Partition function of an Ising spin glass on a 4×4 patch of the triangular lattice

Spins σ = ±1 on sites a to p have H = −ΣJσσ′ over 33 bonds.
J = 1: ab, bc, bf, bg, cd, dh, ef, ei, fj, gk, hl, ij, im, in, jn, kl, kp, no
J = −1: ae, af, cg, ch, ej, fg, fk, gh, gl, jk, jo, ko, lp, mn, op
Bound ln Z at kT = 2.

Bounds are rounded outwards (lower ones down, upper ones up), and the gaps between them come from the printed numbers.

As a trial state, keep only the tree ab, ae, bc, dh, ef, fg, fk, gh, hl, ij, jk, jn, kp, mn, op. Correlations multiply along it, with t = tanh(1/2) = 0.4621, so the other bonds' J⟨σσ⟩ are: af via e, t²; bf via ae, −t³; bg via aef, t⁴; cd via baefgh, −t⁷; cg via baef, −t⁵; ch via baefg, t⁶; ei via fkj, t⁴; ej via fk, −t³; fj via k, t²; gk via f, t²; gl via h, t²; im via jn, −t³; in via j, t²; jo via kp, −t³; kl via fgh, −t⁴; ko via p, t²; lp via hgfk, t⁵; no via jkp, t⁴. Gibbs–Bogoliubov adds (6t² − 4t³ + 2t⁴ + t⁶ − t⁷)/T to 16 ln 2 + 15 ln cosh(1/2), so ln Z ≥ 13.383. Retuning the tree's correlations gives 13.671, with fk moving most, to −0.80.

If a random tree contains each bond with probability ρ, then H is the mean of tree models with couplings J/ρ, and convexity bounds ln Z from above. With the three trees
ae, bc, bf, cd, ef, ei, fg, gh, gk, im, in, jn, jo, kl, kp
af, bg, cg, ch, dh, ej, fg, fk, gl, im, jn, ko, mn, no, op
ab, bc, bf, bg, cd, ei, fj, gl, hl, ij, in, jk, jo, lp, mn
equally likely, ln Z ≤ 16 ln 2 + 7 ln cosh(3/2) + 8 ln cosh(3/4) ≤ 19.145. Over all 14,899,040 spanning trees, ρ is the effective resistance: it runs from 47/130 on fk to about 0.61 on cd. The unrounded values give 18.857.

Any n sites can hold Σρ ≤ n − 1, and within that limit the best ρ evens out |J|/ρ. Taking the densest part each time, and then contracting it, gives the bonds among a, b, c, e, f, g, h, i, j, k, l, n, o, p, with Σ|J| = 29 for 13 tree bonds; then cd, dh, im, mn, with Σ|J| = 4 for two tree bonds. So ln Z ≤ 16 ln 2 + 13 ln cosh(29/26) + 2 ln cosh(1) ≤ 18.774, whatever the signs.

Splitting Z by the relative signs of some spins merges them into one, which feels the sum of their fields. Each line bounds one branch's ln Z with its own best ρ, after any constant ΣJσσ′/T among the merged spins.
b = g: field a − h + k − l; 1/2 + 15 ln 2 + 10 ln cosh(21/20) + 2 ln cosh(1) + 2 ln cosh(3/4) ≤ 17.006
b = −g: field a + 2c + 2f + h − k + l; −1/2 + 15 ln 2 + 12 ln cosh(7/6) + 2 ln cosh(1) ≤ 17.558
b = g = l: field a + 2k − p; 14 ln 2 + 9 ln cosh(10/9) + ln cosh(1) + 2 ln cosh(3/4) ≤ 15.3421
b = g = −l: field a − 2h + p; 1 + 14 ln 2 + 11 ln cosh(1) + 2 ln cosh(3/4) ≤ 15.9922
b = −g = l: field a + 2c + 2f + 2h − p; 14 ln 2 + 2 ln cosh(5/4) + 9 ln cosh(10/9) + 2 ln cosh(1) ≤ 16.5308
b = −g = −l: field a + 2c + 2f − 2k + p; −1 + 14 ln 2 + 2 ln cosh(5/4) + 7 ln cosh(17/14) + 2 ln cosh(1) + 2 ln cosh(3/4) ≤ 15.5991
The table sums Z over these branches and those of further splits, giving each its own retuned tree for the lower bound. The spins are picked greedily for the upper bound, in an untimed search. Gaps are relative to ln Z − 16 ln 2, which by enumeration is 3.324.
spins merged | ln Z ≥ | ln Z ≤ | gap | time
bg | 13.656 | 18.013 | 131% | 0.2 s
bgl | 13.716 | 17.356 | 110% | 0.4 s
bglf | 13.926 | 17.027 | 93% | 0.6 s
bglfo | 14.061 | 16.329 | 68% | 0.9 s
bglfoj | 14.199 | 15.434 | 37% | 1 s
bglfojm | 14.256 | 15.231 | 29% | 3 s
bglfojmi | 14.303 | 14.983 | 20% | 4 s

Of 18 rings of 3 bonds, 12 are frustrated; of 21 rings of 4 bonds, 13 are frustrated. Enumeration gives the levels −19 (×16), −17 (×10), −15 (×200), −13 (×454), … and ln Z = 14.414. Bethe's choice ρ = 1 gives 15.054, which the bounds already show to be too high. At other temperatures, without branching, ln Z is bounded as follows.
T | tree ≥ | exact | reweighted ≤
8 | 11.21 | 11.34 | 11.66
4 | 11.65 | 12.01 | 13.26
1 | 21.62 | 22.13 | 33.88
1/2 | 40.18 | 40.79 | 66.70